Eleven neutrons in the 0i13/2 shell with a delta force: bounds on the ground state

Eleven neutrons occupy one j = 13/2 orbit, a finite basis of 14 states, as in the simplest model of ¹⁹³Pb on a ¹⁸²Pb core. In MeV,
H = −2 n₀ − 0.49 n₂ − 0.27 n₄ − 0.17 n₆ − 0.12 n₈ − 0.08 n₁₀ − 0.05 n₁₂,
where n_J counts the pairs of angular momentum J = 0, 2, …, 12. The pair energies are those of an attractive contact force, scaled and rounded. Bound E, the lowest of the 21 levels with any total spin I.

After allowing for any numerical error, bounds are rounded outwards (lower ones down, upper ones up), and the certificate's collected terms down. Gaps and percentages come from the printed numbers.

⟨H⟩ depends only on the mean n_J ≥ 0, so minimizing it under any conditions that every state obeys bounds E from below. There are 11·10/2 = 55 pairs, so E ≥ 55·(−2) = −110. That minimum has n₀ = 55.

The square of the rank-k multipole operator (k = 1, …, 13) can't be negative. Recoupled into pairs, it is G_k = 11 + 2 Σ R_k(J) n_J ≥ 0, with R_k(J) = −14{13/2 13/2 J; 13/2 13/2 k} (a 6j symbol). The three holes form pairs too. In a channel of w = 2J + 1 states, reordering the operators counts h_J = n_J + w(1 − 2·11/14) ≥ 0 of them, so n₀ ≥ 4/7, n₂ ≥ 20/7, n₄ ≥ 36/7, n₆ ≥ 52/7, n₈ ≥ 68/7, n₁₀ ≥ 12 and n₁₂ ≥ 100/7. With v particles unpaired (the seniority), the quasi-spin Casimir gives n₀ = (11 − v)(5 − v)/28. The levels divide into 1 with v = 1 and 20 with v = 3, so n₀ ≤ 10/7.

Of these 21 inequalities the minimum violates 14. Each step imposes the violated one that raises the bound most. Only the closest runners-up are named, and bounds come from the unrounded minima.
1. G₁₃ ≈ 11 − 2 n₀ − 1.3 n₂ − 0.4673 n₄ − 0.0885 n₆ − 0.008 n₈ − 0.0003 n₁₀ − 3×10⁻⁶ n₁₂ is −99 there. Imposing G₁₃ ≥ 0 gives E ≥ −16.564, at n₀ ≈ 5.30 and n₈ ≈ 49.70. In its place, n₀ ≤ 10/7 would give −29.108, G₃ (which was −99) would give −45.812 and G₇ (which was −99) would give −49.647.
2. Imposing n₀ ≤ 10/7 gives E ≥ −12.863, at n₀ = 10/7, n₂ ≈ 2.81 and n₆ ≈ 50.77. In its place, n₂ ≥ 20/7 would give −14.138, G₁₁ (which was −16) would give −14.354 and n₄ ≥ 36/7 would give −15.107.
3. G₁ = 11 − (390 n₀ + 366 n₂ + 310 n₄ + 222 n₆ + 102 n₈ − 50 n₁₀ − 234 n₁₂)/195 is −54.9 there. Imposing G₁ ≥ 0 gives E ≥ −10.540, at n₀ = 10/7, n₂ ≈ 4.56, n₆ ≈ 24.97 and n₁₂ ≈ 24.04. In its place, n₁₂ ≥ 100/7 would give −11.483.
4. G₁₁ ≈ 11 − 2 n₀ + 0.6231 n₂ + 0.224 n₄ − 0.8221 n₆ − 0.3367 n₈ − 0.0335 n₁₀ − 0.0007 n₁₂ is −9.56 there. Imposing G₁₁ ≥ 0 gives E ≥ −10.410, at n₀ = 10/7, n₂ ≈ 5.88, n₆ ≈ 3.21, n₈ ≈ 27.18 and n₁₂ ≈ 17.30. In its place, n₁₀ ≥ 12 would give −10.421.
5. Imposing n₁₀ ≥ 12 gives E ≥ −10.348, at n₀ = 10/7, n₂ ≈ 5.659, n₆ ≈ 7.450, n₈ ≈ 15.246, n₁₀ = 12 and n₁₂ ≈ 13.216. In its place, G₅ (which was −27) would give −10.409.
6. Imposing n₄ ≥ 36/7 gives E ≥ −10.347, at n₀ = 10/7, n₂ ≈ 3.604, n₄ = 36/7, n₆ ≈ 11.387, n₈ ≈ 5.246, n₁₀ = 12 and n₁₂ ≈ 16.191. In its place, G₅ (which was −7.4) would give −10.347.
7. G₃ = 11 − (48620 n₀ + 31603 n₂ + 2105 n₄ − 19994 n₆ − 16654 n₈ + 10725 n₁₀ + 17303 n₁₂)/24310 is −0.85 there. Imposing G₃ ≥ 0 gives E ≥ −10.318, at n₀ = 10/7, n₂ ≈ 3.896, n₄ = 36/7, n₆ ≈ 6.560, n₈ ≈ 11.277, n₁₀ = 12 and n₁₂ ≈ 14.696. In its place, n₈ ≥ 68/7 would give −10.326.
8. G₅ = 11 − (184756 n₀ + 39083 n₂ − 81415 n₄ − 2886 n₆ + 64614 n₈ − 60159 n₁₀ + 73931 n₁₂)/92378 is −0.602 there. Imposing G₅ ≥ 0 gives E ≥ −10.308, at n₀ = 10/7, n₂ ≈ 3.79, n₄ = 36/7, n₆ ≈ 7.46, n₈ ≈ 10.25, n₁₀ = 12 and n₁₂ ≈ 14.93. In its place, n₆ ≥ 52/7 would give −10.308.
Now all 21 hold, and G₁₃ and G₁₁ are no longer tight. For a certificate, subtract the conditions with rounded multipliers, collect terms, and give all 55 pairs the lowest coefficient:
H ≥ H − 1.3942 (10/7 − n₀) − 0.12543 G₁ − 0.034589 h₁₀ − 0.035417 h₄ − 0.10332 G₃ − 0.017777 G₅
≥ −4.10630 − 0.11275 n₀ − 0.11275 n₂ − 0.11274 n₄ − 0.11274 n₆ − 0.11274 n₈ − 0.11275 n₁₀ − 0.11275 n₁₂
≥ −4.10630 − 55·0.11275 ≥ −10.308.
Leaving out one group at a time, the linear program falls to −11.037 without seniority, to −10.799 without the odd-rank G_k and to −10.341 without the hole pairs, and can spare the even-rank G_k.

Trial states in this sector bound E from above. The best vector in 21 determinants (8 ms), with n_J ≈ 1.43, 2.98, 5.36, 7.74, 10.12, 12.50, 14.88, gives E ≤ −10.035. (The state of seniority 1 does as well, to three decimals.) The best vector's excess of 0.273 MeV over −10.308 comes from the certificate's terms (multiplier times value in the unrounded state), led by 0.12543·1.00 for G₁ (46%), 0.10332·1.00 for G₃ (38%), 0.017777·1.00 for G₅ (7%), 0.034589·0.497 for h₁₀ (6%) and 0.035417·0.216 for h₄ (3%).

For O of the form a†a†a† (T1) or a†a†a (T2), the three-body terms of O†O + OO† ≥ 0 cancel, which leaves 34 matrix conditions on the n_J, of size ≤ 7. Step 8 violates twelve, above all T2 at rank 7/2. That one implies −124 n₀ − 74 n₂ + 126 n₄ + 46 n₆ − 47 n₈ + 82 n₁₀ − 73 n₁₂ ≥ 0, where step 8 has −54, and this cut alone gives −10.297. With all 34, a minimum (uncertified) has n_J ≈ 1.43, 3.52, 5.34, 7.94, 9.75, 12.00, 15.02.
conditions | E ≥ | gap | time
sum rules | −110.000 | 6504% | <1 ms
linear program | −10.308 | 18% | 1 ms
+ T1 | −10.308 | 18% | 20 ms
+ T2 | −10.257 | 14% | 50 ms
Gaps to the upper bound are shares of the 1.537 MeV of binding below −8.498, the mean energy of all states. So −10.257 ≤ E ≤ −10.035 MeV, with the lower bound from the T2 row, whose own certificate isn't printed.

Adding ⟨H⟩ ≤ −10.03 and extremizing each n_J encloses its mean in the true lowest state.
J | linear program | + T1, T2
0 | 1.23 to 1.43 | 1.27 to 1.43
2 | 2.85 to 4.04 | 2.85 to 3.77
4 | 5.14 to 6.62 | 5.14 to 6.43
6 | 7.42 to 9.07 | 7.42 to 8.75
8 | 9.71 to 11.71 | 9.71 to 11.27
10 | 12.00 to 13.88 | 12.00 to 13.57
12 | 14.28 to 15.83 | 14.28 to 15.64
An average state has n₀ = 55/91, so the lowest one has at least 2.1 times as many J = 0 pairs.